A one-dimensional cluster A₃BC with contact forces

The real line holds three bosons A of mass 1, one particle B of mass 2 and one particle C of mass 4. H = Σpᵢ²/2mᵢ + Σgᵢⱼδ(xᵢ − xⱼ) over ten pairs (ħ = 1), where g(AA) = −1, g(AB) = −2, g(AC) = 0 and g(BC) = −1. Is A₃BC stable, and where is the bottom E of its spectrum?

Decimal bounds, including those on the margin of stability, are rounded outwards (lower ones down, upper ones up). Percentages come from the printed bounds.

A pair of reduced mass μ has the cusp exp(−κ|x|), with κ = −μg: κ(AA) = 1 × 1/2 = 1/2, κ(AB) = 2 × 2/3 = 4/3, κ(AC) = 0 × 4/5 = 0 and κ(BC) = 1 × 4/3 = 4/3. So A₂ is bound at −½ × 1/2 × 1 = −1/4, AB is bound at −½ × 4/3 × 2 = −4/3 and BC is bound at −½ × 4/3 × 1 = −2/3.

Hall–Post: the internal kinetic energy is the sum of the pairs' relative ones with weights (mᵢ + mⱼ)/9, and each weight divides that pair's energy. That gives E ≥ −3 × (1/4)/(2/9) − 3 × (4/3)/(1/3) − (2/3)/(2/3) = −131/8 = −16.3750.

Barta: E is at least the least Hψ/ψ of any positive ψ. The product ψ of the ten cusps cancels every δ, and decays in each gap at the rate a = Σκ of the pairs spanning it. With vᵢ = −∂ᵢ ln ψ/mᵢ, the ten orderings up to reflection have
ordering | a | v | Hψ/ψ = −Σ½mv² | probability
AAABC | 7/3, 11/3, 4, 4/3 | −7/3, −4/3, −1/3, 4/3, 1/3 | −17/3 | 7/38
AAACB | 7/3, 11/3, 4, 16/3 | −7/3, −4/3, −1/3, −1/3, 8/3 | −11 | 7/152
AABAC | 7/3, 11/3, 11/3, 4/3 | −7/3, −4/3, 0, 7/3, 1/3 | −59/9 | 42/209
AABCA | 7/3, 11/3, 11/3, 7/3 | −7/3, −4/3, 0, 1/3, 7/3 | −59/9 | 24/209
AACAB | 7/3, 11/3, 5, 16/3 | −7/3, −4/3, −1/3, −1/3, 8/3 | −11 | 7/190
AACBA | 7/3, 11/3, 5, 7/3 | −7/3, −4/3, −1/3, 4/3, 7/3 | −25/3 | 8/95
ABAAC | 7/3, 5, 11/3, 4/3 | −7/3, −4/3, 4/3, 7/3, 1/3 | −25/3 | 14/95
ABACA | 7/3, 5, 11/3, 7/3 | −7/3, −4/3, 4/3, 1/3, 7/3 | −25/3 | 8/95
ACAAB | 7/3, 11/3, 5, 16/3 | −7/3, −1/3, −4/3, −1/3, 8/3 | −11 | 7/190
BAAAC | 16/3, 5, 11/3, 4/3 | −8/3, 1/3, 4/3, 7/3, 1/3 | −11 | 49/760
The least value, in AAACB, AACAB, ACAAB and BAAAC, proves E ≥ −11. The probabilities go as 1/Πa, and averaging gives E ≤ −443/57 ≤ −7.7719.

The v need not be a gradient. Squaring ∂ᵢ + mᵢvᵢ proves E ≥ −max Σ½mv² whenever the separation speeds of two neighbours, before and after their exchange, add up to at least −2g: 2 for AA, 4 for AB, 0 for AC and 2 for BC. The optimum rounds to this, with v reversed and negated in mirror images.
ordering | v | Σ½mv²
AAABC | −2.75, −1.75, −0.75, 1.16, 0.74 | 8.03455
AAACB | −2.18, −1.18, −0.18, −0.21, 2.21 | 8.0609
AABAC | −2.71, −1.71, 0.14, 2.23, 0.47 | 8.08195
AABCA | −2.65, −1.65, −0.04, 0.53, 2.29 | 8.05795
AACAB | −2.09, −1.09, −0.27, −0.24, 2.26 | 8.0603
AACBA | −2.23, −1.23, −0.33, 1.1, 2.6 | 8.0507
ABAAC | −2.75, −1.05, 1.1, 2.1, 0.41 | 8.02995
ABACA | −2.67, −1.11, 1.28, 0.38, 2.07 | 8.047
ACAAB | −1.97, −0.33, −1.15, −0.15, 2.29 | 8.07485
BAAAC | −2.28, 0.02, 1.02, 2.02, 0.38 | 8.0478
In AABAC, for instance, AA has 2 × 1 = 2, AB has 1.85 + 2.15 = 4 with ABAAC, BA has 2.09 + 1.91 = 4 with AAABC and AC has −1.76 + 1.76 = 0 with AABCA. Hence E ≥ −8.08195.

For an upper bound, let the rate in a gap depend freely on the two groups that it separates: a = 2.5 for A–A₂BC, 4.8 for B–A₃C, 1.9 for C–A₃B, 4 for A₂–ABC, 4.9 for AB–A₂C, 3.9 for AC–A₂B and 4.5 for BC–A₃.
ordering | probability, rounded to sum to 1 | v | Σ½mv² | contacts Σga
AAABC | 0.1427 | −2.5, −1.5, −0.5, 1.3, 0.475 | 6.516 | −2.5 − 4 − 9 − 1.9 = −17.4
AAACB | 0.0565 | −2.5, −1.5, −0.5, −0.075, 2.4 | 10.15 | −2.5 − 4 − 4.8 = −11.3
AABAC | 0.1646 | −2.5, −1.5, 0.05, 2, 0.475 | 6.704 | −2.5 − 8 − 7.8 = −18.3
AABCA | 0.1251 | −2.5, −1.5, 0.05, 0.35, 2.5 | 7.623 | −2.5 − 8 − 3.9 = −14.4
AACAB | 0.0518 | −2.5, −1.5, −0.225, 0.1, 2.4 | 10.12 | −2.5 − 9.6 = −12.1
AACBA | 0.0996 | −2.5, −1.5, −0.225, 1.2, 2.5 | 8.916 | −2.5 − 4.9 − 5 = −12.4
ABAAC | 0.1344 | −2.5, −1.2, 1, 2, 0.475 | 7.516 | −5 − 9.8 − 3.9 = −18.7
ABACA | 0.1021 | −2.5, −1.2, 1, 0.35, 2.5 | 8.435 | −5 − 9.8 = −14.8
ACAAB | 0.0532 | −2.5, −0.35, −1, 0.1, 2.4 | 9.635 | −4.9 − 9.6 = −14.5
BAAAC | 0.0700 | −2.4, −0.1, 1, 2, 0.475 | 8.716 | −9.6 − 4.9 − 3.9 = −18.4
The unrounded entries give E ≤ −7.9140, and sums of 3, 8 and 24 such functions, with identical particles told apart and then symmetrized, give −7.9403, −7.9610 and −7.9700 (3.4 s).

Against E ≤ −7.9700, relative gaps are 105% for Hall–Post, 38% for Barta and 1.1% for the unrounded v, whose bound is −8.0538 (30 ms). Uncertified, the optimum's multipliers (and the trial state) give probability 0.144 (0.151) to AABAC, 0.113 (0.131) to AAABC and 0.131 (0.129) to ABAAC, the trial state's three likeliest orderings, while ⟨δ⟩ is 1.24 (1.25) for AA, 1.78 (1.76) for AB, 0.97 (1.02) for AC and 1.71 (1.59) for BC.

The same bound on the fragments gives thresholds of at least −7.1147 for C + A₃B, at least −4.4894 for A + A₂BC, at least −3.6219 for AC + A₂B, at least −2.3629 for A₂ + ABC, −5/3 for BC + A₃, at least −1.5835 for AB + A₂C and at least −1.0001 for B + A₃C. So A₃BC is stable, by at least 0.8553, or about 11% of |E|.